Density-matrix bounds for SeF as its bond stretches, (11e, 7o)

The bond length is set to r = 1.75, 2.1, 2.5, 3, 3.5 and 4.4 Å. At each point H is the Coulomb Hamiltonian of 11 electrons in the 7 natural orbitals of a ²B₁ CASSCF/cc-pVDZ solution, with 16 inner orbitals (8 a₁, 1 a₂, 3 b₁, 4 b₂) kept full. This finite model is defined by its integrals in double precision, and its lower bounds say nothing about the continuum.

Orbitals at 1.75 Å (C2v labels; main atomic weights):
1 (a₁): F 2sσ
2 (b₂): π*; Se 4p 61%, F 2p 38%
3 (a₁): Se 4sσ
4 (b₁): F 2pπ
5 (a₁): σ; F 2p 72%, Se 4p 25%
6 (b₁): Se 4pπ
7 (a₁): σ*; Se 4p 61%, F 2p 21%, non-valence 11%

E(r) is H's lowest doublet eigenvalue, in millihartree (mEh) from −2499.199 hartree. The correlation energy will mean its depth below Φ, the high-spin determinant of these orbitals with most weight in that state. How do the lower bounds hold up along this path, and what do they prove about its shape?

Energy bounds are rounded outwards (lower ones down, upper ones up). The gaps and percentages that follow come from the printed numbers, and are rounded up where marked ≤.

⟨H⟩ is linear in the one- and two-electron density matrices (the moments), so its minimum under conditions that every state obeys is a lower bound, here certified in interval arithmetic. The minimizing moments are called the optimum. With annihilators a, occupations n = a†a and their total N, ⟨B†B⟩ ≥ 0 for any linear combination B of monomials aa (D), a†a† (Q) or a†a (G). For aaa (T1) or a†aa (T2), the three-electron terms cancel in ⟨B†B + BB†⟩ ≥ 0. With S_z = S = 1/2, the sum rules are ⟨X(N↑ − 6)⟩ = ⟨X(N↓ − 5)⟩ = ⟨XS₊⟩ = 0 for X = 1 or a†a.

Full CI gives the trial state Ψ (²B₁), which is numerically exact, so the gaps below are the lower bounds' own slack.
r | natural occupations | weight of Φ | correlation energy | E ≤
1.75 Å | 2.00 2.00 2.00 1.99 1.96 1.01 0.04 | 0.97 | 38.0 | −37.894
2.1 Å | 2.00 2.00 2.00 1.99 1.87 1.01 0.14 | 0.92 | 63.1 | −16.134
2.5 Å | 2.00 2.00 2.00 1.99 1.60 1.01 0.40 | 0.77 | 114 | 17.658
3 Å | 2.00 2.00 2.00 2.00 1.25 1.00 0.75 | 0.54 | 190 | 31.016
3.5 Å | 2.00 2.00 2.00 2.00 1.10 1.00 0.90 | 0.43 | 242 | 33.237
4.4 Å | 2.00 2.00 2.00 2.00 1.02 1.00 0.98 | 0.39 | 287 | 33.716
At 3 Å, 3.5 Å and 4.4 Å, Φ is a poor reference. It may lie well above the Hartree–Fock determinant, which would make the relative gaps there look smaller.

Lower bounds, with each gap as a share of the correlation energy:
r | DQ | DQG | DQG+T1 | DQG+T1+T2
1.75 Å | −77.1 (103%) | −38.248 (0.93%) | −38.066 (0.45%) | −37.895 (≤ 0.0027%)
2.1 Å | −85.2 (109%) | −16.600 (0.74%) | −16.438 (0.48%) | −16.135 (≤ 0.0016%)
2.5 Å | −90.8 (95%) | 17.410 (0.22%) | 17.427 (0.20%) | 17.657 (≤ 0.00088%)
3 Å | −111.0 (75%) | 30.956 (0.032%) | 30.956 (0.032%) | 31.015 (≤ 0.00053%)
3.5 Å | −119.9 (63%) | 33.226 (0.0045%) | 33.226 (0.0045%) | 33.236 (≤ 0.00042%)
4.4 Å | −120.1 (54%) | 33.714 (≤ 0.00070%) | 33.714 (≤ 0.00070%) | 33.715 (≤ 0.00035%)
mean seconds | 0.2 | 0.3 | 0.5 | 2.8

Next is the DQG optimum, uncertified. An eigenvalue is the least value of a condition's mean square over B with coefficients of norm 1 (– if above −10⁻⁵). Points where its gap is at most 0.002 mEh are left out.
r | DQG gap | largest difference from Ψ's occupations | T1 eigenvalue | T2 eigenvalue | gap closed by T1
1.75 Å | 0.354 | 0.0010 | −0.00067 | −0.0011 | 51%
2.1 Å | 0.466 | 0.0019 | −0.0011 | −0.0021 | 35%
2.5 Å | 0.248 | 0.0019 | −0.00049 | −0.0016 | 6.9%
3 Å | 0.060 | 0.0015 | −0.00007 | −0.00030 | 0%
3.5 Å | 0.011 | 0.0005 | – | −0.00006 | 0%

At 1.75 Å, Ψ has the leading weights |2222210⟩ 0.974, |2222012⟩ 0.017, |2221121⟩ 0.0069 (digits are occupations of that point's natural orbitals, in order). The DQG optimum violates T1, for example on orbitals 1 [F 2sσ], 2 [π*], 3 [Se 4sσ], 5 [σ] and 7 [σ*]. Take B₁ = a₅↓a₁↓a₁↑, B₂ = a₅↓a₂↓a₂↑, B₃ = a₅↓a₃↓a₃↑ and B₄ = a₇↓a₇↑a₅↓ (braces are anticommutators).
rounded mean of | Ψ | DQG
{B₁†, B₁} = n₁↑n₁↓n₅↓ + (1−n₁↑)(1−n₁↓)(1−n₅↓) = 1 − n₁↑ − n₁↓ − n₅↓ + n₁↑n₁↓ + n₁↑n₅↓ + n₁↓n₅↓ | 0.97920 | 0.97887
{B₂†, B₂} = n₂↑n₂↓n₅↓ + (1−n₂↑)(1−n₂↓)(1−n₅↓) | 0.97915 | 0.97887
{B₃†, B₃} = n₃↑n₃↓n₅↓ + (1−n₃↑)(1−n₃↓)(1−n₅↓) | 0.97845 | 0.97834
{B₄†, B₄} = n₅↓n₇↑n₇↓ + (1−n₅↓)(1−n₇↑)(1−n₇↓) | 0.00131 | 0.00110
{B₁†, B₂} = [n₅↓ + (1−n₅↓)]a†₁↑a†₁↓a₂↓a₂↑ = a†₁↑a†₁↓a₂↓a₂↑ | 0.00020 | 0.00022
{B₁†, B₃} = [n₅↓ + (1−n₅↓)]a†₁↑a†₁↓a₃↓a₃↑ = a†₁↑a†₁↓a₃↓a₃↑ | 0.00031 | 0.00035
{B₁†, B₄} = [n₅↓ + (1−n₅↓)]a†₁↑a†₁↓a₇↓a₇↑ = a†₁↑a†₁↓a₇↓a₇↑ | −0.01192 | −0.01228
{B₂†, B₃} = [n₅↓ + (1−n₅↓)]a†₂↑a†₂↓a₃↓a₃↑ = a†₂↑a†₂↓a₃↓a₃↑ | 0.00043 | 0.00049
{B₂†, B₄} = [n₅↓ + (1−n₅↓)]a†₂↑a†₂↓a₇↓a₇↑ = a†₂↑a†₂↓a₇↓a₇↑ | −0.01611 | −0.01688
{B₃†, B₄} = [n₅↓ + (1−n₅↓)]a†₃↑a†₃↓a₇↓a₇↑ = a†₃↑a†₃↓a₇↓a₇↑ | −0.02580 | −0.02862
For B = B₁ + B₂ + 2B₃ + 56B₄, the last column gives ⟨B†B + BB†⟩ = 0.97887 + 0.97887 + 4×0.97834 + 3136×0.00110 + 2×0.00022 + 4×0.00035 − 112×0.01228 + 4×0.00049 − 112×0.01688 − 224×0.02862 = −0.35230, against 1.06511 in Ψ. Alone, this 4×4 block gives E ≥ −38.234, closing 4.0% of the gap.

That optimum also violates T2, for example on orbitals 3 [Se 4sσ] and 6 [Se 4pπ]. For B = a†₃↑a₆↓a₃↓, {B†, B} = (1−n₃↑)n₃↓n₆↓ + n₃↑(1−n₃↓)(1−n₆↓) = n₃↑ − n₃↑n₃↓ − n₃↑n₆↓ + n₃↓n₆↓ has the mean 0.00004 in Ψ, but −0.00018 in that optimum. Alone, this inequality gives E ≥ −38.239, closing 2.5% of the gap.

At 2.1 Å, where the DQG gap is largest in mEh, Ψ has the leading weights |2222210⟩ 0.924, |2222012⟩ 0.057, |2221121⟩ 0.0098. The DQG optimum violates T2, for example on orbitals 3 [Se 4sσ], 4 [F 2pπ], 5 [σ], 6 [Se 4pπ] and 7 [σ*]. Take B₁ = a†₃↑a₇↓a₆↓, B₂ = a†₅↑a₄↓a₃↓ and B₃ = a†₇↑a₆↓a₃↓, with {B₁†, B₂} = 0.
rounded mean of | Ψ | DQG
{B₁†, B₁} = (1−n₃↑)n₆↓n₇↓ + n₃↑(1−n₆↓)(1−n₇↓) = n₃↑ − n₃↑n₆↓ − n₃↑n₇↓ + n₆↓n₇↓ | 0.9249 | 0.9255
{B₂†, B₂} = n₃↓n₄↓(1−n₅↑) + (1−n₃↓)(1−n₄↓)n₅↑ | 0.0578 | 0.0585
{B₃†, B₃} = n₃↓n₆↓(1−n₇↑) + (1−n₃↓)(1−n₆↓)n₇↑ | 0.0051 | 0.0048
{B₁†, B₃} = [n₆↓ + (1−n₆↓)]a†₇↑a†₇↓a₃↓a₃↑ = a†₇↑a†₇↓a₃↓a₃↑ | −0.0299 | −0.0350
{B₂†, B₃} = [n₃↓ + (1−n₃↓)]a†₄↓a†₇↑a₆↓a₅↑ = a†₄↓a†₇↑a₆↓a₅↑ | −0.0153 | −0.0164
For B = B₁ + 5B₂ + 17B₃, the last column gives ⟨B†B + BB†⟩ = 0.9255 + 25×0.0585 + 289×0.0048 − 34×0.0350 − 170×0.0164 = −0.2028, against 0.2262 in Ψ. Alone, this 3×3 block gives E ≥ −16.554, closing 9.9% of the gap.

That optimum also violates T1, for example on orbitals 2 [π*], 3 [Se 4sσ], 5 [σ] and 7 [σ*]. Take B₁ = a₅↓a₂↓a₂↑, B₂ = a₅↓a₃↓a₃↑ and B₃ = a₇↓a₇↑a₅↓.
rounded mean of | Ψ | DQG
{B₁†, B₁} = n₂↑n₂↓n₅↓ + (1−n₂↑)(1−n₂↓)(1−n₅↓) = 1 − n₂↑ − n₂↓ − n₅↓ + n₂↑n₂↓ + n₂↑n₅↓ + n₂↓n₅↓ | 0.93244 | 0.93255
{B₂†, B₂} = n₃↑n₃↓n₅↓ + (1−n₃↑)(1−n₃↓)(1−n₅↓) | 0.93184 | 0.93196
{B₃†, B₃} = n₅↓n₇↑n₇↓ + (1−n₅↓)(1−n₇↑)(1−n₇↓) | 0.00204 | 0.00182
{B₁†, B₂} = [n₅↓ + (1−n₅↓)]a†₂↑a†₂↓a₃↓a₃↑ = a†₂↑a†₂↓a₃↓a₃↑ | 0.00079 | 0.00096
{B₁†, B₃} = [n₅↓ + (1−n₅↓)]a†₂↑a†₂↓a₇↓a₇↑ = a†₂↑a†₂↓a₇↓a₇↑ | −0.02420 | −0.02518
{B₂†, B₃} = [n₅↓ + (1−n₅↓)]a†₃↑a†₃↓a₇↓a₇↑ = a†₃↑a†₃↓a₇↓a₇↑ | −0.02988 | −0.03505
For B = B₁ + B₂ + 29B₃, the last column gives ⟨B†B + BB†⟩ = 0.93255 + 0.93196 + 841×0.00182 + 2×0.00096 − 58×0.02518 − 58×0.03505 = −0.09629, against 0.44486 in Ψ. Alone, this 3×3 block gives E ≥ −16.594, closing 1.3% of the gap.

One point's lower bound and another's upper bound enclose E(4.4 Å) − E(1.75 Å), which the trial energies put at 71.61.
conditions | at least | at most | width over that
DQG | 33.714 − (−37.894) = 71.608 | 33.716 − (−38.248) = 71.964 | 0.50%
DQG+T1 | 33.714 − (−37.894) = 71.608 | 33.716 − (−38.066) = 71.782 | 0.24%
DQG+T1+T2 | 33.715 − (−37.894) = 71.609 | 33.716 − (−37.895) = 71.611 | 0.0028%
DQG proves that 1.75 Å is the lowest of these points in this orbital space, whereas DQ cannot rule out 2.1 Å, 2.5 Å, 3 Å, 3.5 Å or 4.4 Å.